Three-index conditions on a few orbitals: BS₂⁻ with B–S1 at 2.4 Å, (10e, 8o)

The model geometry is linear, with these bond lengths in Å: each B–S 1.68. From there B–S1 is set to 2.4 Å, the pieces moving rigidly. H is the Coulomb Hamiltonian of 10 electrons in the 8 natural orbitals of a ¹A₁ CASSCF/def2-SVP solution, with 14 inner orbitals (10 a₁, 2 b₁, 2 b₂) kept full. This finite model is defined by its integrals in double precision, and its lower bounds say nothing about the continuum.

Orbitals (C2v labels; main atomic weights):
1 (b₁), 2 (b₂): S1 3pπ
3 (b₁), 4 (b₂): π(B–S2); S2 3p 76%, B 2p 23%
5 (a₁): σ(B–S1); S1 3p 48%, B 2s 28%
6 (a₁): σ*(B–S1); S1 3p 51%, B 2s 26%
7 (b₁), 8 (b₂): π*(B–S); B 2p 72%, S2 3p 20%

The determinant Φ with occupations |22222000⟩ lies at −819.4757 hartree. E is H's lowest singlet eigenvalue, in millihartree (mEh) from there, and −E will be called the correlation energy. On which orbitals must T1 and T2′ be imposed to mend the DQG lower bound?

Energy bounds are rounded outwards (lower ones down, upper ones up). The gaps and percentages that follow come from the printed numbers.

⟨H⟩ is linear in the one- and two-electron density matrices (the moments), so its minimum under conditions that every state obeys is a lower bound, here certified in interval arithmetic. The minimizing moments are called the optimum. With annihilators a, occupations n = a†a and their total N, ⟨B†B⟩ ≥ 0 for any linear combination B of monomials aa (D), a†a† (Q) or a†a (G). For aaa (T1) or a†aa (T2), the three-electron terms cancel in ⟨B†B + BB†⟩ ≥ 0. T2′ is ⟨B†B + CC†⟩ ≥ 0, where C is of type a†aa and B adds single annihilators to it. The moments are spin-invariant, and obey the sum rules ⟨X(N − 10)⟩ = ⟨XS_z⟩ = 0 for X = 1 or a†a.

Full CI (326 ¹A₁ functions) gives a state Ψ with the leading weights |22222000⟩ 0.903, |22220200⟩ 0.028, |22112011⟩ 0.013, |12221110⟩ 0.0089, |21221101⟩ 0.0089, |22022020⟩ 0.0077 and occupations 1.982, 1.982, 1.962, 1.962, 1.909, 0.091, 0.056, 0.056. Ψ proves E ≤ −78.029 and is numerically exact, so a lower bound's gap to that is its own slack. DQG gives E ≥ −88.37 in 0.2 s, a gap of 10.341 mEh, or 13% of the correlation energy.

Restricted to k orbitals, T1 and T2′ are matrices with one row for each operator, or k(2k² − k + 1) spin-adapted rows. The DQG optimum, with (uncertified) occupations 1.971, 1.971, 1.952, 1.952, 1.893, 0.120, 0.071, 0.071, violates them by over 10⁻⁵ on 1 of the 28 pairs, 14 of the 56 triples and 54 of the 70 quadruples of orbitals. An eigenvalue is the least value of a condition's mean square over B with coefficients of norm 1. Each line below adds the conditions on one of the most violated sets to DQG, or on all sets of a size at once, as separate matrices.
orbitals | rows | lowest eigenvalue | E ≥ | DQG gap closed
{5,6} | 14 | −0.0022 | −88.30 | 0.7%
{3,5,6} | 48 | −0.0069 | −88.03 | 3.3%
{4,5,6} | 48 | −0.0069 | −88.03 | 3.3%
{5,6,7} | 48 | −0.0049 | −88.22 | 1.5%
{3,5,6,7} | 116 | −0.013 | −87.15 | 12%
{4,5,6,8} | 116 | −0.013 | −87.15 | 12%
{1,3,5,6} | 116 | −0.0076 | −87.86 | 4.9%
{2,4,5,6} | 116 | −0.0076 | −87.86 | 4.9%
all pairs | 392 | – | −88.30 | 0.7%
all triples | 2688 | – | −87.21 | 11%
all quadruples | 8120 | – | −85.31 | 30%

Now grow the best of those quadruples, 4 [π(B–S2)], 5 [σ(B–S1)], 6 [σ*(B–S1)] and 8 [π*(B–S)], by adding each time the orbital that exposes the lowest eigenvalue. The DQG optimum violates T1 on the set. For B = a₆↓a₆↑a₅↑ (braces are anticommutators), {B†, B} = n₅↑n₆↑n₆↓ + (1−n₅↑)(1−n₆↑)(1−n₆↓) = 1 − n₅↑ − n₆↑ − n₆↓ + n₅↑n₆↑ + n₅↑n₆↓ + n₆↑n₆↓ has the mean 0.0042 in Ψ, but −0.0019 in that optimum.
The DQG optimum violates T2′ on the set. For B = a†₄↓a₆↑a₅↑, {B†, B} = (1−n₄↓)n₅↑n₆↑ + n₄↓(1−n₅↑)(1−n₆↑) = n₄↓ − n₄↓n₅↑ − n₄↓n₆↑ + n₅↑n₆↑ has the mean 0.003 in Ψ, but −0.003 in that optimum. With 116 rows on {4,5,6,8} (0.2 s), E ≥ −87.15: 12% of the DQG gap is closed.

Adding orbital 1, 2, 3 or 7 would expose an eigenvalue of −0.0014, −0.0061, −0.0095 or −0.0042, so 3 [π(B–S2)] is next. The previous optimum violates T2′ on the enlarged set. For B = a†₃↓a₆↑a₅↑, {B†, B} = (1−n₃↓)n₅↑n₆↑ + n₃↓(1−n₅↑)(1−n₆↑) = n₃↓ − n₃↓n₅↑ − n₃↓n₆↑ + n₅↑n₆↑ has the mean 0.003 in Ψ, but −0.003 in that optimum. With 230 rows on {3,4,5,6,8} (0.3 s), E ≥ −86.36: 19% of the DQG gap is closed.

Adding orbital 1, 2 or 7 would expose an eigenvalue of −0.0036, −0.0064 or −0.0094, so 7 [π*(B–S)] is next. The previous optimum violates T1 on the enlarged set. Take B₁ = a₇↓a₇↑a₄↑, B₂ = a₈↑a₇↓a₃↑ and B₃ = a₈↓a₇↑a₃↑.
rounded mean of | Ψ | optimum
{B₁†, B₁} = n₄↑n₇↑n₇↓ + (1−n₄↑)(1−n₇↑)(1−n₇↓) = 1 − n₄↑ − n₇↑ − n₇↓ + n₄↑n₇↑ + n₄↑n₇↓ + n₇↑n₇↓ | 0.0210 | 0.0249
{B₂†, B₂} = n₃↑n₇↓n₈↑ + (1−n₃↑)(1−n₇↓)(1−n₈↑) | 0.0117 | 0.0105
{B₃†, B₃} = n₃↑n₇↑n₈↓ + (1−n₃↑)(1−n₇↑)(1−n₈↓) | 0.0025 | 0.0013
{B₁†, B₂} = −[n₇↓ + (1−n₇↓)]a†₄↑a†₇↑a₈↑a₃↑ = −a†₄↑a†₇↑a₈↑a₃↑ | −0.0135 | −0.0162
{B₁†, B₃} = [n₇↑ + (1−n₇↑)]a†₄↑a†₇↓a₈↓a₃↑ = a†₄↑a†₇↓a₈↓a₃↑ | 0.0033 | 0.0047
{B₂†, B₃} = [n₃↑ + (1−n₃↑)]a†₇↓a†₈↑a₈↓a₇↑ = a†₇↓a†₈↑a₈↓a₇↑ | −0.0020 | −0.0006
For B = B₁ + B₂ − B₃, the last column gives ⟨B†B + BB†⟩ = 0.0249 + 0.0105 + 0.0013 − 2×0.0162 − 2×0.0047 + 2×0.0006 = −0.0039, against 0.0056 in Ψ.
The previous optimum violates T2′ on the enlarged set. Take B₁ = a†₆↓a₇↓a₇↑ and B₂ = a†₅↑a₇↑a₃↑.
rounded mean of | Ψ | optimum
{B₁†, B₁} = (1−n₆↓)n₇↑n₇↓ + n₆↓(1−n₇↑)(1−n₇↓) = n₆↓ − n₆↓n₇↑ − n₆↓n₇↓ + n₇↑n₇↓ | 0.0478 | 0.0448
{B₂†, B₂} = n₃↑(1−n₅↑)n₇↑ + (1−n₃↑)n₅↑(1−n₇↑) | 0.0050 | 0.0034
{B₁†, B₂} = −[n₇↑ + (1−n₇↑)]a†₅↑a†₇↓a₆↓a₃↑ = −a†₅↑a†₇↓a₆↓a₃↑ | −0.0069 | −0.0135
In the last column the cross term's size exceeds the Cauchy–Schwarz limit √(0.0448×0.0034) = 0.0123. For B = B₁ + 3B₂, ⟨B†B + BB†⟩ = 0.0448 + 9×0.0034 − 6×0.0135 = −0.0056, against 0.0514 in Ψ. With 402 rows on {3,4,5,6,7,8} (0.5 s), E ≥ −84.34: 39% of the DQG gap is closed.

Adding orbital 1 or 2 would expose an eigenvalue of −0.0061 or −0.0061, so 1 [S1 3pπ] is next. The previous optimum violates T1 on the enlarged set. Take B₁ = a₃↑a₁↓a₁↑, B₂ = a₅↓a₅↑a₃↑ and B₃ = a₇↓a₇↑a₃↑.
rounded mean of | Ψ | optimum
{B₁†, B₁} = n₁↑n₁↓n₃↑ + (1−n₁↑)(1−n₁↓)(1−n₃↑) = 1 − n₁↑ − n₁↓ − n₃↑ + n₁↑n₁↓ + n₁↑n₃↑ + n₁↓n₃↑ | 0.96566 | 0.95701
{B₂†, B₂} = n₃↑n₅↑n₅↓ + (1−n₃↑)(1−n₅↑)(1−n₅↓) | 0.92589 | 0.91551
{B₃†, B₃} = n₃↑n₇↑n₇↓ + (1−n₃↑)(1−n₇↑)(1−n₇↓) | 0.00258 | 0.00267
{B₁†, B₂} = [n₃↑ + (1−n₃↑)]a†₁↑a†₁↓a₅↓a₅↑ = a†₁↑a†₁↓a₅↓a₅↑ | 0.00617 | 0.00945
{B₁†, B₃} = [n₃↑ + (1−n₃↑)]a†₁↑a†₁↓a₇↓a₇↑ = a†₁↑a†₁↓a₇↓a₇↑ | −0.02734 | −0.03467
{B₂†, B₃} = [n₃↑ + (1−n₃↑)]a†₅↑a†₅↓a₇↓a₇↑ = a†₅↑a†₅↓a₇↓a₇↑ | −0.03069 | −0.03997
For B = B₁ + B₂ + 22B₃, the last column gives ⟨B†B + BB†⟩ = 0.95701 + 0.91551 + 484×0.00267 + 2×0.00945 − 44×0.03467 − 44×0.03997 = −0.10046, against 0.59929 in Ψ.
The previous optimum violates T2′ on the enlarged set. Take B₁ = a†₆↓a₃↑a₁↑, B₂ = a†₇↓a₅↑a₃↑ and B₃ = a†₅↓a₇↑a₃↑.
rounded mean of | Ψ | optimum
{B₁†, B₁} = n₁↑n₃↑(1−n₆↓) + (1−n₁↑)(1−n₃↑)n₆↓ = n₆↓ + n₁↑n₃↑ − n₁↑n₆↓ − n₃↑n₆↓ | 0.9332 | 0.9200
{B₂†, B₂} = n₃↑n₅↑(1−n₇↓) + (1−n₃↑)(1−n₅↑)n₇↓ | 0.9254 | 0.9178
{B₃†, B₃} = n₃↑(1−n₅↓)n₇↑ + (1−n₃↑)n₅↓(1−n₇↑) | 0.0047 | 0.0048
{B₁†, B₂} = [n₃↑ + (1−n₃↑)]a†₁↑a†₇↓a₆↓a₅↑ = a†₁↑a†₇↓a₆↓a₅↑ | −0.0036 | −0.0061
{B₁†, B₃} = −[n₃↑ + (1−n₃↑)]a†₁↑a†₅↓a₇↑a₆↓ = −a†₁↑a†₅↓a₇↑a₆↓ | −0.0511 | −0.0608
{B₂†, B₃} = −[n₃↑ + (1−n₃↑)]a†₅↑a†₅↓a₇↓a₇↑ = −a†₅↑a†₅↓a₇↓a₇↑ | 0.0307 | 0.0400
For B = B₁ − B₂ + 16B₃, the last column gives ⟨B†B + BB†⟩ = 0.9200 + 0.9178 + 256×0.0048 + 2×0.0061 − 32×0.0608 − 32×0.0400 = −0.1468, against 0.4514 in Ψ. With 644 rows on {1,3,4,5,6,7,8} (0.9 s), E ≥ −82.85: 53% of the DQG gap is closed.

Orbital 2 [S1 3pπ] comes last. With 968 rows on {1,2,3,4,5,6,7,8} (2.0 s), E ≥ −79.136: 89% of the DQG gap is closed, and 1.107 mEh (1.4% of the correlation energy) is left.

Leaving one orbital out loses part of the full gain, from DQG to T1 and T2′ on all orbitals:
orbital | occupation in Ψ | E ≥ | share of the full gain lost
1 [S1 3pπ] | 1.982 | −82.85 | 40%
2 [S1 3pπ] | 1.982 | −82.85 | 40%
3 [π(B–S2)] | 1.962 | −84.10 | 54%
4 [π(B–S2)] | 1.962 | −84.10 | 54%
5 [σ(B–S1)] | 1.909 | −86.19 | 76%
6 [σ*(B–S1)] | 0.091 | −85.81 | 72%
7 [π*(B–S)] | 0.056 | −84.49 | 58%
8 [π*(B–S)] | 0.056 | −84.49 | 58%

So 7 of the 8 orbitals, with 67% of the rows, bring 60% of what all 8 gain.